Bounds on the lowest ²E′ and ⁴A₂′ levels of He₃H₂⁵⁺ (trigonal bipyramid, R = 2.5 bohr)

Three electrons move in the continuum around fixed nuclei: H(1) and H(2) are the poles of a trigonal bipyramid with every edge R, and He(1), He(2) and He(3) go round its equator, where R = 2.5. In atomic units Ĥ = h₁ + h₂ + h₃ + 1/r₁₂ + 1/r₁₃ + 1/r₂₃, with h = −∇²/2 − 1/r_H(1) − 1/r_H(2) − 2/r_He(1) − 2/r_He(2) − 2/r_He(3). Energies omit the nuclear repulsion, 6·2/2.5 + 3·4/2.5 + 1/4.082 ≈ 9.845. The point group is D3h, with H(1) at (0, 0, 2.04) and He(1) at (1.44, 0, 0) and the others placed by symmetry. In each of the sectors ²E′ (transforming like x) and ⁴A₂′ (transforming like y(3x² − y²)), the levels are E₀ ≤ E₁ ≤ …, with each multiplet counted once. Enclose E₀.

Bounds are rounded outwards (lower ones and ρ down, upper ones up). Percentage gaps come from the printed numbers.

The simplest bound unites the centres. With the hydrogen-like g_A = −∇²/2 − 8/r_A, h = (1/8)g_H(1) + (1/8)g_H(2) + (1/4)g_He(1) + (1/4)g_He(2) + (1/4)g_He(3), so dropping the repulsion and filling each g's shells gives at least −72 for doublets (1s² 2s) and −48 for quartets (1s 2s 2p). The states of h below −1.46 are counted by the eigenvalues above 1 of its Birman–Schwinger kernel. Expanding that in 1925 Sturmians, with a bound on the rest, shows that eigenvalue number 27 is at most 0.978, so there are only 26: 6×a₁′ + 5×e′ + 3×a₂″ + 3×e″ + a₂′. Gaussian orbitals |i⟩ approximate those. Bounds on their residuals prove h ≥ Σ eᵢ|i⟩⟨i| − 1.46(1 − P), where P projects on all 26. These are the main ones used below, with their radius about the centre of charge, their mean inverse distance from each kind of centre (which shows where they sit) and their e:

orbital | √⟨r²⟩ | ⟨1/r_H(1)⟩ | ⟨1/r_He(1)⟩ | e
1a₁′ | 1.44 | 0.44 | 0.87 | −4.679
1e′ | 1.60 | 0.40 | 0.97 | −4.323
1a₂″ | 1.88 | 0.67 | 0.49 | −3.298
2a₁′ | 1.87 | 0.65 | 0.63 | −3.091
2e′ | 2.0 | 0.39 | 0.56 | −2.695
3a₁′ | 2.2 | 0.53 | 0.51 | −2.664

Without repulsion a configuration has its bare energy, the sum of its e. Bazley's projection restores part of the repulsion: by Cauchy–Schwarz, 1/r₁₂ is at least the operator that is (Q r₁₂ Q)⁻¹ on a set Q of orbital pairs and 0 elsewhere. One use of it is to split Ĥ into pairs, as half the sum of hᵢ + hⱼ + 2/rᵢⱼ. Each term is then above −8.146 (³E′) as a triplet and −8.305 (¹A₁′) as a singlet. That gives (3/4)(−8.146 − 8.305) ≥ −12.339 for doublets, which have on average 3/2 pairs of each kind, and (3/2)(−8.146) ≥ −12.219 for quartets, whose three pairs are all triplets. With the three projected repulsions kept together, a state with an electron outside P is only known to lie above the other two electrons' bound plus that electron's −1.46. That is a ceiling on the bounds, at −8.787 − 1.46 = −10.247 for doublets and −8.568 − 1.46 = −10.028 for quartets. With all pairs in Q, the sectors with the lowest bounds are:

sector | lowest configuration | bare | configurations | E₀ ≥
²E′ | (1a₁′)² 1e′ | −4.679 − 4.679 − 4.323 = −13.681 | 1004 | −12.160
²A₂′ | 1a₁′ (1e′)² | −4.679 − 4.323 − 4.323 = −13.325 | 458 | −11.519
²A₁′ | 1a₁′ (1e′)² | −4.679 − 4.323 − 4.323 = −13.325 | 543 | −11.481
²A₂″ | (1a₁′)² 1a₂″ | −4.679 − 4.679 − 3.298 = −12.656 | 514 | −11.168
²E″ | 1a₁′ 1e′ 1a₂″ | −4.679 − 4.323 − 3.298 = −12.300 | 948 | −10.932
⁴A₂′ | 1a₁′ (1e′)² | −4.679 − 4.323 − 4.323 = −13.325 | 227 | −12.055
⁴E″ | 1a₁′ 1e′ 1a₂″ | −4.679 − 4.323 − 3.298 = −12.300 | 435 | −10.976
⁴E′ | 1a₁′ 1e′ 2a₁′ | −4.679 − 4.323 − 3.091 = −12.093 | 429 | −10.774
⁴A₁″ | (1e′)² 1a₂″ | −4.323 − 4.323 − 3.298 = −11.944 | 217 | −10.647
⁴A₁′ | 1a₁′ 1e′ 2e′ | −4.679 − 4.323 − 2.695 = −11.697 | 207 | −10.443

The next bare energies in ²E′ are 1a₁′ (1e′)² at −13.325, (1e′)³ at −12.969 and 1a₁′ 1e′ 2a₁′ at −12.093. The next bare energies in ⁴A₂′ are (1e′)² 2a₁′ at −11.737, 1a₁′ 1e′ 2e′ at −11.697 and (1e′)² 3a₁′ at −11.310. With Q limited to pairs of the lowest orbitals (48 s in all), the ceiling and the first two levels' bounds are:

orbitals | ²E′ ceiling | E₀ ≥ | E₁ ≥ | ⁴A₂′ ceiling | E₀ ≥ | E₁ ≥
3 | −10.270 | −12.213 | −11.719 | −10.049 | −12.105 | −11.343
4 | −10.268 | −12.212 | −11.719 | −10.049 | −12.105 | −11.343
5 | −10.267 | −12.207 | −11.699 | −10.046 | −12.100 | −11.282
8 | −10.252 | −12.178 | −11.664 | −10.034 | −12.072 | −10.692
13 | −10.249 | −12.167 | −11.647 | −10.031 | −12.061 | −10.491
18 | −10.249 | −12.165 | −11.635 | −10.030 | −12.059 | −10.479
26 | −10.247 | −12.160 | −11.626 | −10.028 | −12.055 | −10.472

For a normalized ψ of K symmetrized correlated Gaussians, λ = ⟨Ĥ⟩ is an upper bound and r = (Ĥ − λ)ψ is the residual. If λ < ρ ≤ E₁, then (Ĥ − E₀)(Ĥ − ρ) ≥ 0, which gives Temple's E₀ ≥ λ − ‖r‖²/(ρ − λ). Even with half its kinetic energy, h is certified to stay above −8.3. So with T the electrons' kinetic energy and any s > 0, Ĥ + c ≥ (T + s)/2 for c = 24.9 + s/2. Dividing the product by Ĥ + c discounts the residual's short wavelengths, and gives the weighted bound E₀ ≥ λ − μ(ρ + c)/(ρ − λ) for a certified μ ≥ 2⟨r|(T + s)⁻¹|r⟩. Both norms are rounded up far enough to cover the rounding of λ.

²E′ has ρ = −11.626, s = 5 and c = 27.4:

K | λ | ‖r‖² | μ | Temple's bound | weighted bound | seconds
1 | −11.481 | 13.8 | 0.763 | no bound | no bound | 0.5
2 | −11.758 | 13.0 | 0.481 | −110.3 | −69.238 | 0.8
4 | −12.000 | 10.3 | 0.184 | −39.6 | −19.761 | 1.9
8 | −12.086 | 6.51 | 0.0530 | −26.3 | −13.904 | 5.1
16 | −12.108 | 4.19 | 0.0229 | −20.81 | −12.858 | 15
32 | −12.118 | 2.59 | 0.00772 | −17.39 | −12.366 | 57
64 | −12.1218 | 1.53 | 0.00228 | −15.21 | −12.1944 | 200

In the last row ρ − λ = 0.4958, so the weighted bound subtracts 0.00228·15.774/0.4958 ≤ 0.0726.

⁴A₂′ has ρ = −10.472, s = 5 and c = 27.4:

K | λ | ‖r‖² | μ | Temple's bound | weighted bound | seconds
1 | −11.603 | 15.1 | 0.639 | −25.0 | −21.168 | 0.5
2 | −11.927 | 12.2 | 0.193 | −20.32 | −14.173 | 0.9
4 | −12.002 | 7.45 | 0.0494 | −16.88 | −12.549 | 1.9
8 | −12.022 | 3.78 | 0.0101 | −14.47 | −12.133 | 5.4
16 | −12.0275 | 2.24 | 0.00331 | −13.47 | −12.0636 | 17
32 | −12.02893 | 1.10 | 0.000648 | −12.736 | −12.03598 | 56
64 | −12.02919 | 0.447 | 0.000134 | −12.317 | −12.03065 | 220

In the last row ρ − λ = 1.55719, so the weighted bound subtracts 0.000134·16.928/1.55719 ≤ 0.00146.

Here are the lower bounds together. In brackets is each one's gap to the best upper bound, relative to the ionization energy (the ion's ground energy, from a separate trial function, less this level's upper bound: −8.769 + 12.121 = 3.352 for ²E′) and the mean electron repulsion (1.261 for ⁴A₂′).

method | ²E′ | ⁴A₂′
united centres | −72 (1786%) | −48 (2853%)
bare | −13.681 (47%) | −13.325 (103%)
pairs | −12.339 (6.5%) | −12.219 (15%)
Bazley, 26 orbitals | −12.160 (1.1%) | −12.055 (2.0%)
Temple | −15.21 (92%) | −12.317 (23%)
weighted | −12.1944 (2.2%) | −12.03065 (0.12%)
E₀ ∈ | [−12.160, −12.1218] | [−12.03065, −12.02919]

⁴A₂′ − ²E′ is in [0.09115, 0.13081], and the first row whose bound on ⁴A₂′ proves that order is "Bazley, 26 orbitals". Adding at least 9.844 for the centres puts ²E′ above −2.316, at least 3.684 above separated ground-state He⁺ + He⁺ + He⁺ + H⁺ + H⁺ (−2 − 2 − 2 = −6). Adding at least 9.844 for the centres puts ⁴A₂′ above −2.187, at least 3.813 above separated ground-state He⁺ + He⁺ + He⁺ + H⁺ + H⁺. The lowest doublet is ²E′, as the same methods give ²A₂′ ≥ −11.519, ²A₁′ ≥ −11.481, ²A₂″ ≥ −11.168 and at least −10.932 in every other sector. The lowest quartet is ⁴A₂′, as the same methods give ⁴E″ ≥ −10.976, ⁴E′ ≥ −10.774, ⁴A₁″ ≥ −10.647 and at least −10.443 in every other sector. The last trial functions have these means, which are not bounds (Σ runs over the electrons or their pairs, and equivalent centres are averaged):

state | kinetic energy | r₁₂ | Σ1/rᵢⱼ | Σ1/r_H(1) | Σ1/r_He(1)
²E′ | 5.595 | 2.47 | 1.358 | 1.247 | 2.763
⁴A₂′ | 6.138 | 2.56 | 1.261 | 1.228 | 2.829